Which solvable potential comes closest to the sech well?

In the continuum in three dimensions, H = −∇² + V(r) (ħ = 1, mass ½), with V(r) = −30 sech(r). With n radial nodes, bound the levels (n = 0, ℓ = 0), (n = 0, ℓ = 1), (n = 1, ℓ = 0) and (n = 1, ℓ = 1) by pointwise comparison with solvable potentials. Errors, in brackets, are relative to the binding energy.

Bounds are rounded outwards (lower ones down, upper ones up). Errors and the gap come from the printed numbers.

Let U be V plus the centrifugal term. If U − W ≥ c everywhere, min–max puts each level above c plus W's level, and U − W ≤ c puts it below. Each c is proved in interval arithmetic, for rounded parameters. Only some of the forms tried are listed. On each side the last is the best, leaving aside any that barely improves on a simpler one. Errors are measured from the middle of the node count's interval.

For n = 0, ℓ = 0, U = −30 sech(r), and a validated node count gives −19.8401 < E < −19.8400.
- The Coulomb form, W = s(s − 1)/r² − b/r, has the level −b²/(2n + 2s)². With s = 1 and b = 3.72: W = −3.72/r and U − W ≥ −19.22, tightest at r ≈ 0.54. Adding −(3.72/2)² ≈ −3.46 gives E ≥ −22.7 (14%).
- The Pöschl–Teller form, W = α²s(s − 1)/sinh²(αr) − α²b(b + 1) sech²(αr), has the level −α²(b − s − 2n)² if b > s + 2n. With α = 0.76, s = 1 and b = 6.19: W = −25.70672336 sech²(0.76r) and U − W ≥ −4.3014, tightest at r ≈ 0.94. Adding −(0.76·5.19)² ≈ −15.5583 gives E ≥ −19.860 (0.10%).
- From below, the search found no gain from moving s away from 1 in the Coulomb form.
- The oscillator form, W = s(s − 1)/r² + b²r², has the level b(4n + 2s + 1). With s = 1 and b = 3.25: W = 10.5625r² and U − W ≤ −29.072, tightest at r ≈ 0.67. Adding 3.25·3 ≈ 9.750 gives E ≤ −19.32 (2.6%).
- Pöschl–Teller, with α = 0.68, s = 1 and b = 7.56: W = −29.92356864 sech²(0.68r) and U − W ≤ 0.1495, tightest at r ≈ 0.68. Adding −(0.68·6.56)² ≈ −19.8987 gives E ≤ −19.749 (0.46%).
- From above, the search found no gain from moving s away from 1 in the oscillator form.
The gap is 0.56%. This is how far the two best curves lie from U:
r | 0.17 | 0.36 | 0.62 | 0.96 | 1.3
probability inside r | 2% | 15% | 49% | 85% | 97%
Pöschl–Teller, below | 0.012 | 0.020 | 0.017 | 0.0002 | 0.075
Pöschl–Teller, above | 0.194 | 0.106 | 0.005 | 0.106 | 0.465

For n = 0, ℓ = 1, U = −30 sech(r) + 2/r², and a validated node count gives −14.0484 < E < −14.0483.
- Coulomb, with s = 2 and b = 9.91: W = 2/r² − 9.91/r and U − W ≥ −10.05, tightest at r ≈ 0.81. Adding −(9.91/4)² ≈ −6.14 gives E ≥ −16.2 (15%).
- Pöschl–Teller, with α = 0.73, s = 1.99 and b = 6.57: W = 1.04986629/sinh²(0.73r) − 26.50372821 sech²(0.73r) and U − W ≥ −2.8935, tightest at r ≈ 1.2. Adding −(0.73·4.58)² ≈ −11.1783 gives E ≥ −14.072 (0.17%).
- Oscillator, with s = 2 and b = 2.82: W = 2/r² + 7.9524r² and U − W ≤ −27.361, tightest at r ≈ 0.94. Adding 2.82·5 ≈ 14.100 gives E ≤ −13.26 (5.6%).
- Pöschl–Teller, with α = 0.67, s = 2 and b = 7.58: W = 0.8978/sinh²(0.67r) − 29.19483996 sech²(0.67r) and U − W ≤ 0.053, tightest at r ≈ 0.90. Adding −(0.67·5.58)² ≈ −13.977 gives E ≤ −13.92 (0.91%).

For n = 1, ℓ = 0, U = −30 sech(r), and a validated node count gives −9.9627 < E < −9.9626.
- Coulomb, with s = 1 and b = 9.92: W = −9.92/r and U − W ≥ −10.036, tightest at r ≈ 0.81. Adding −(9.92/4)² ≈ −6.150 gives E ≥ −16.19 (63%).
- Pöschl–Teller, with α = 0.73, s = 1 and b = 6.64: W = −27.03380384 sech²(0.73r) and U − W ≥ −2.9706, tightest at r ≈ 0 and 1.4. Adding −(0.73·3.64)² ≈ −7.0607 gives E ≥ −10.032 (0.70%).
- Oscillator, with s = 1 and b = 2.38: W = 5.6644r² and U − W ≤ −24.723, tightest at r ≈ 1.2. Adding 2.38·7 ≈ 16.660 gives E ≤ −8.06 (19%).
- Pöschl–Teller, with α = 0.65, s = 1 and b = 7.78: W = −28.860299 sech²(0.65r) and U − W ≤ 0.008, tightest at r ≈ 1.1 and ∞. Adding −(0.65·4.78)² ≈ −9.653 gives E ≤ −9.64 (3.2%).

For n = 1, ℓ = 1, U = −30 sech(r) + 2/r², and a validated node count gives −6.2099 < E < −6.2098.
- Coulomb, with s = 2 and b = 16.9: W = 2/r² − 16.9/r and U − W ≥ −2.621, tightest at r ≈ 1.1. Adding −(16.9/6)² ≈ −7.934 gives E ≥ −10.56 (70%).
- Pöschl–Teller, with α = 0.69, s = 1.98 and b = 7.12: W = 0.92382444/sinh²(0.69r) − 27.52543584 sech²(0.69r) and U − W ≥ −1.5834, tightest at r ≈ 1.9. Adding −(0.69·3.14)² ≈ −4.6942 gives E ≥ −6.278 (1.1%).
- Kratzer, with s = 4.23 and b = 39.8: W = 13.6629/r² − 39.8/r and U − W ≤ 9.17, tightest at r ≈ 0.73 and 2.5. Adding −(39.8/10.46)² ≈ −14.478 gives E ≤ −5.30 (15%).
- Pöschl–Teller, with α = 0.64, s = 2 and b = 7.79: W = 0.8192/sinh²(0.64r) − 28.04699136 sech²(0.64r) and U − W ≤ 0.037, tightest at r ≈ 1.3 and 9.2. Adding −(0.64·3.79)² ≈ −5.884 gives E ≤ −5.84 (6.0%).

By these comparisons, the step from (n = 0, ℓ = 1) up to (n = 1, ℓ = 0) is between 3.88 and 4.44, which proves their order.